7 + 12 unequal charges on the sphere S³ with the logarithmic repulsion −ln r

19 classical particles lie on the unit sphere in ℝ⁴: 7 of kind A with charge q = 1 and 12 of kind B with charge q = 6. A pair at chord distance r has the energy qq′ times −ln r. Enclose the lowest total energy E₀.

Bounds are rounded outwards (lower ones down, upper ones up). Unless stated otherwise, gaps come from the printed bounds.

With t = x·y = 1 − r²/2, two unit charges have f(t) = −½ ln(2 − 2t). The zonal polynomials of S³ are P₁ = t, P₂ = (4t² − 1)/3, P₃ = 2t³ − t, P₄ = (16t⁴ − 12t² + 1)/5, … By the addition theorem, Σ_ij z_i z_j P_k(t_ij) ≥ 0 for any weights z.

First take z = q. Then any h = Σ c_k P_k ≤ f with c₁, c₂, … ≥ 0 gives E₀ ≥ [6241c₀ − 439h(1)]/2, as Σq = 79 and Σq² = 439. That is the Delsarte–Yudin problem for M = 6241/439 ≈ 14.216 equal particles. If their low multipoles vanished, a particle's partners would have Σ t^j = M⟨t^j⟩ − 1, with the uniform average ⟨t^j⟩, that is −1, 2.5541, −1, 0.7771, −1, … The best h of degree m touches f at the nodes t of their Gauss or Radau rule, with weights w, and proves 219.5 Σ w f. The table uses the unrounded t and w.
m | t (w) | f(t) | lower bound
1 | −0.076 (13.22) | −0.3830 | −1112
2 | −1 (2.38), 0.127 (10.84) | −0.6931, −0.2785 | −1024.6
3 | −0.604 (5.31), 0.279 (7.91) | −0.5830, −0.1830 | −996.73
4 | −1 (0.08), −0.592 (5.29), 0.282 (7.85) | −0.6931, −0.5790, −0.1812 | −996.49

A single h touches f at the same t for all pairs, whatever their charges. Instead give pairs of the kinds a and b their own h_ab = c_ab + Σ G_k[a, b] P_k ≤ f. If the matrices G_k are positive semidefinite, each multipole term T_k = ½ Σ_ij q_i q_j G_k[a_i, a_j] P_k(t_ij) is nonnegative, and E is a constant plus Σ_pairs qq′(f − h_ab) + Σ T_k. A certificate of degree 4, checked in interval arithmetic, is
h_AA = −0.2729 + 0.6405 P₁ + 0.3229 P₂ + 0.22 P₃ + 0.1173 P₄
h_AB = −0.26855 + 0.6058 P₁ + 0.2626 P₂ + 0.1131 P₃ + 0.0317 P₄
h_BB = −0.27836 + 0.5731 P₁ + 0.2136 P₂ + 0.0677 P₃ + 0.0086 P₄
The G_k pass an exact positivity test, with determinants 7.7×10⁻⁵, 1.3×10⁻⁵, 0.0021, 3.9×10⁻⁶. The constant is qq′c_ab for each pair, less ½q² Σ_k G_k[a, a] for each particle:
E₀ ≥ 21 × (−0.2729) + 504 × (−0.26855) + 2376 × (−0.27836) − 3.5 × 1.3007 − 216 × 0.863 = −993.42391.

Semidefinite programs give the best certificates. The middle columns are the dual optimum's nearest shell with at least 0.05 partners, as t (partners), and are uncertified.
degree | A around A | A around B | B around B | lower bound | seconds
1 | 0.046 (6) | −0.019 (7) | −0.089 (11) | −1111 | 0.07
2 | 0.321 (5.85) | 0.219 (5.51) | 0.104 (9.1) | −1023.7 | 0.1
4 | 0.756 (2.48) | 0.467 (3.29) | 0.234 (6.95) | −993.34 | 0.2
5 | 0.779 (1.84) | 0.48 (3.25) | 0.232 (6.95) | −993.10 | 0.2
9 | 0.826 (0.84) | 0.502 (3.14) | 0.235 (6.81) | −992.637 | 0.4
16 | 0.826 (0.77) | 0.504 (3.15) | 0.235 (6.81) | −992.637 | 0.8

The best of 800 numerical descents has its nearest pairs in these ranges (up to four in a row).
pairs | t (partners) | energy of all such pairs
A around A | 0.85 (0.29), 0.21 (1.14), 0.05 (0.57), −0.02 to −0.05 (1.71) | −7.5677
A around B | 0.59 to 0.53 (1.5), 0.46 to 0.42 (1.67), 0.23 (0.33), −0.33 (0.17) | −140.0769
B around B | 0.27 to 0.2 (6.33), 0.13 (0.33), −0.32 to −0.39 (1), −0.59 to −0.65 (2) | −844.4148
So −992.637 ≤ E₀ ≤ −992.059. Relative to the correlation energy (the 266.8 saved over random positions), the gap is 1.7% with a single h of degree 4, and with matrices 45% at degree 1, 12% at 2, 0.48% at 4, 0.39% at 5, 0.22% at 9 and 0.22% at 16.

From unrounded values, the last gap comes from f − h on AB pairs (32%), f − h on BB pairs (18%), T₇ (15%), T₃ (13%) and other terms, each no larger (22% in all). In the degree-16 certificate, the top eigenvectors of G₁, G₂, …, times the charges, weight a B 5.61, 4.74, 3.34, 1.47, 0.06, −0.91, −1.93 times as much as an A, against the charge ratio 6.